Bounds on the pair-binding energy of an open chain of 8 sites in the attractive Hubbard model

The eight sites have one orbital each, and the seven bonds are 1–2–…–8. The Hamiltonian is H = −Σ tᵢⱼhᵢⱼ + U Σ nᵢ↑nᵢ↓, where hᵢⱼ = Σσ (c†ᵢσ cⱼσ + h.c.) hops along a bond. The hopping tᵢⱼ is 0.5 on 1–2 and 7–8, and 1 on the other bonds, with U = −1.

E(N) is the lowest energy of this finite lattice model with N electrons and any spin. We bound Δ = E(8) + E(6) − 2E(7).

Bounds are rounded outwards (lower ones down, upper ones up). Differences and percentages come from the printed numbers.

The one-electron levels are ±1.8178, ±1.3178, ±0.6585 and ±0.1585, so seven free electrons leave an open shell, with one in the orbital at −0.1585. Site by site, the frontier orbital is (0.59, 0.19, −0.26, −0.23, 0.23, 0.26, −0.19, −0.59) at −0.1585.

energy | N = 6 | N = 7 | N = 8 | second difference
free electrons | −7.5882 | −7.7467 | −7.9052 | 0.0000
least interaction energy | −3 | −3 | −4 | −1
best determinant found (upper bounds) | −8.892 | −9.296 | −9.981 | −0.281
Lanczos vector (upper bounds) | −9.027 | −9.443 | −10.171 | −0.312

The Lanczos vectors have spins 0, 1/2 and 0. To prove Δ < 0, a lower bound on E(7) must exceed the mean of its neighbours' upper bounds, −9.599. For each N we minimize ⟨H⟩ over moments for which ⟨A†B⟩ is a positive semidefinite matrix and ⟨A†(Σnᵢ − N)⟩ = 0, averaging over the symmetry (1↔8, 2↔7, 3↔6, 4↔5), and verify the dual solution in interval arithmetic. For N = 7 every multiplet has a member with total Sᶻ = ½, so that is fixed too. At odd N, operators that lead to an impossible sector are set to annihilate the state. Rung 0 draws A and B from 1, cᵢσ, nᵢ, nᵢ↑nᵢ↓, cᵢ↑cᵢ↓ and the spins Sᵢ, and each later rung adds a family, all together with adjoints, spin-rotated images and i ↔ j.

rung | added | most moments | seconds | E(6) ≥ | E(7) ≥ | E(8) ≥ | Δ ≥ | Δ ≤
0 | – | 208 | 0.1 | −10.589 | −10.747 | −11.906 | −3.609 | 2.296
1 | nᵢ↓cᵢ↑ on the 8 sites | 296 | 0.1 | −9.127 | −9.586 | −10.354 | −0.595 | −0.026
2 | c†ⱼ↓cᵢ↑cᵢ↓ on the 7 bonds | 542 | 0.3 | −9.114 | −9.557 | −10.323 | −0.551 | −0.084
3 | nᵢcⱼ↑ on the 7 bonds | 920 | 0.7 | −9.067 | −9.510 | −10.257 | −0.438 | −0.178
4 | c†ᵢσ cⱼσ′ and cᵢσ cⱼσ′ on the 7 bonds | 1268 | 1.4 | −9.064 | −9.508 | −10.256 | −0.434 | −0.182
5 | c†ₖ↓cᵢ↑cᵢ↓ on the 6 pairs i, k two bonds apart | 1637 | 2.9 | −9.050 | −9.490 | −10.234 | −0.398 | −0.218
6 | nᵢcₖ↑ on the 6 pairs i, k two bonds apart | 2060 | 6.0 | −9.045 | −9.479 | −10.225 | −0.384 | −0.240
7 | Sᶻᵢcⱼ↑ + S⁻ᵢcⱼ↓ on the 7 bonds | 2731 | 13 | −9.035 | −9.462 | −10.201 | −0.350 | −0.274

Rung 1 is the first to prove Δ < 0, so no chemical potential makes N = 7 the ground state. Moving one electron between two separate copies that hold 7 each lowers their total energy by 0.274 to 0.350. The last brackets on the three energies are 0.008, 0.019 and 0.030 wide, which makes that on Δ 0.076 wide, or 24% of the trial states' |Δ|.

Rung 7 gives these bounds when it is told less about the sector. With only the mean number fixed, it admits an equal mixture of 6 and 8 electrons, so no list of operators could prove Δ < 0.

rung 7 with | E(6) ≥ | E(7) ≥ | E(8) ≥ | Δ ≥ | Δ ≤
no condition on Sᶻ | −9.035 | −9.644 | −10.201 | −0.350 | 0.090
only ⟨Σnᵢ⟩ = N | −9.035 | −9.644 | −10.201 | −0.350 | 0.090

These are some of the last rung's uncertified moments, with the symmetry-averaged trial states' in brackets.

moment | N = 6 | N = 7 | N = 8
⟨n₁⟩ | 0.193 (0.186) | 0.559 (0.539) | 1.000 (1.000)
⟨n₂⟩ | 0.993 (0.999) | 1.024 (1.038) | 1.000 (1.000)
⟨n₃⟩ | 0.881 (0.881) | 0.939 (0.938) | 1.000 (1.000)
⟨n₄⟩ | 0.932 (0.934) | 0.978 (0.985) | 1.000 (1.000)
Σ⟨nᵢ↑nᵢ↓⟩ | 1.635 (1.621) | 1.921 (1.886) | 2.567 (2.516)

Around other electron numbers, rung 6 gives:

N | E(N) ≥ | E(N) ≤ | Δ ≥ | trial Δ | Δ ≤
3 | −5.349 | −5.346 | – | – | –
4 | −7.044 | −7.039 | 0.797 | 0.811 | 0.821
5 | −7.932 | −7.921 | −0.247 | −0.224 | −0.202
6 | −9.045 | −9.027 | 0.643 | 0.690 | 0.726
7 | −9.479 | −9.443 | −0.384 | −0.312 | −0.240
8 | −10.225 | −10.171 | 0.384 | 0.456 | 0.564
9 | −10.479 | −10.443 | −0.384 | −0.312 | −0.240
10 | −11.045 | −11.027 | 0.643 | 0.690 | 0.726
11 | −10.932 | −10.921 | – | – | –